Adding strictly correlated electrons to 5 sites of a square lattice

A finite lattice model has any number of electrons, at most one per site. The sites are A (0,0), B (0,1), C (1,1), D (0,2), E (1,2):

  A
  B C
  D E

The Coulomb pair energy 60/r is rounded to w = 60, 42, 30, 27 at squared distances r² = 1, 2, 4, 5. For 0 ≤ x ≤ 0.95 the mean occupations are ρ = A 0.95, B 0.75, C 0.05 + x, D x, E 0.35. A plan is a mixture of configurations (lists of occupied sites) with these means, and V(x) is the least mean repulsion of any plan.

The pair energies are
   B  C  D  E
A 60 42 30 27
B    60 60 42
C       42 60
D          60

Lower bounds. For a potential u on the sites, let c be the least of repulsion minus summed u over the 32 configurations. Averaging over a plan gives V(x) ≥ c + Σ u_i ρ_i(x), a line of slope u_C + u_D. Each u below is optimal at the stated x, and a configuration that attains c is in brackets.
1. At x = 0, u = (87, 102, 84, 72, 69) has c = 129 − 258 = −129 (ABE) and Σuρ = 187.5 + 156x, so V ≥ 58.5 + 156x.
2. At x = 0.95, u = (132, 195, 177, 165, 162) has c = 294 − 669 = −375 (ABCD) and Σuρ = 337.2 + 342x, so V ≥ −37.8 + 342x.
3. Lines 1 and 2 cross at x ≈ 0.52, where u = (132, 180, 144, 132, 111) has c = 294 − 588 = −294 (ABCD) and Σuρ = 306.45 + 276x, so V ≥ 12.45 + 276x.
4. Lines 1 and 3 cross at x ≈ 0.38, where u = (102, 138, 102, 90, 69) has c = 162 − 342 = −180 (ABC) and Σuρ = 229.65 + 192x, so V ≥ 49.65 + 192x.
5. Lines 2 and 3 cross at x ≈ 0.76, where u = (132, 180, 162, 150, 147) has c = 294 − 624 = −330 (ABCD) and Σuρ = 319.95 + 312x, so V ≥ −10.05 + 312x.
6. Lines 1 and 4 cross at x ≈ 0.25, where u = (87, 105, 87, 72, 69) has c = 129 − 261 = −132 (ABE) and Σuρ = 189.9 + 159x, so V ≥ 57.9 + 159x.
7. Lines 3 and 4 cross at x ≈ 0.44, where u = (102, 150, 114, 102, 81) has c = 162 − 366 = −204 (ABC) and Σuρ = 243.45 + 216x, so V ≥ 39.45 + 216x.
8. Lines 3 and 5 cross at x ≈ 0.63, where u = (132, 180, 162, 132, 129) has c = 294 − 606 = −312 (ABCD) and Σuρ = 313.65 + 294x, so V ≥ 1.65 + 294x.

Upper bounds. At both ends, and wherever the highest line changes, a plan attains it:
x = 0: 0.6 AB + 0.2 AE + 0.1 ABE + 0.05 AC + 0.05 BE costs 0.6·60 + 0.2·27 + 0.1·129 + 0.05·42 + 0.05·42 = 58.5.
Lines 1 and 6, x = 0.6/3 = 0.2: 0.4 AB + 0.3 ABE + 0.2 ACD + 0.05 AC + 0.05 BE costs 0.4·60 + 0.3·129 + 0.2·114 + 0.05·42 + 0.05·42 = 89.7.
Lines 6 and 4, x = 8.25/33 = 0.25: 0.35 AB + 0.35 ABE + 0.25 ACD + 0.05 BC costs 0.35·60 + 0.35·129 + 0.25·114 + 0.05·60 = 97.65.
Lines 4 and 7, x = 10.2/24 = 0.425: 0.35 ABE + 0.25 ACD + 0.175 ABC + 0.175 ABD + 0.05 BC costs 0.35·129 + 0.25·114 + 0.175·162 + 0.175·150 + 0.05·60 = 131.25.
Lines 7 and 3, x = 27/60 = 0.45: 0.35 ABE + 0.25 ACD + 0.2 ABC + 0.15 ABD + 0.05 BCD costs 0.35·129 + 0.25·114 + 0.2·162 + 0.15·150 + 0.05·162 = 136.65.
Lines 3 and 8, x = 10.8/18 = 0.6: 0.35 ABE + 0.3 ABCD + 0.25 ACD + 0.05 ABC + 0.05 BCD costs 0.35·129 + 0.3·294 + 0.25·114 + 0.05·162 + 0.05·162 = 178.05.
Lines 8 and 5, x = 11.7/18 = 0.65: 0.35 ABCD + 0.3 ABE + 0.25 ACD + 0.05 ABCE + 0.05 BCD costs 0.35·294 + 0.3·129 + 0.25·114 + 0.05·291 + 0.05·162 = 192.75.
Lines 5 and 2, x = 27.75/30 = 0.925: 0.6 ABCD + 0.25 ACDE + 0.075 ABCE + 0.05 BCD + 0.025 ABDE costs 0.6·294 + 0.25·261 + 0.075·291 + 0.05·162 + 0.025·279 = 278.55.
x = 0.95: 0.65 ABCD + 0.25 ACDE + 0.05 ABCE + 0.05 BCDE costs 0.65·294 + 0.25·261 + 0.05·291 + 0.05·324 = 287.1.
Mixing neighbouring plans attains it in between, so V is exact throughout. Its greatest sag below its end-to-end chord is 30.13, and relative to that the largest gap was 53% with 2 lines, 16% with 3 or 4 and 1.5% with 5 to 7.

At a kink two potentials are optimal, so their difference stops a combination of counts n from fluctuating:
x | slope | in every optimal plan
0.2 | 156 → 159 | n(BC) = 1
0.25 | 159 → 192 | 11n(B) + 6n(D) + 5n(AC) = 16, and also n(BD) = 1
0.425 | 192 → 216 | n(BCDE) = 2
0.45 | 216 → 276 | n(ABCDE) = 3
0.6 | 276 → 294 | n(CE) = 1
0.65 | 294 → 312 | n(DE) = 1
0.925 | 312 → 342 | n(BCDE) = 3
For any bias b between 216 and 276, V(x) − bx is least at x = 0.45. Of the slope's overall rise of 186, the kink where the total number is sharp carries 60 at x = 0.45 (three electrons).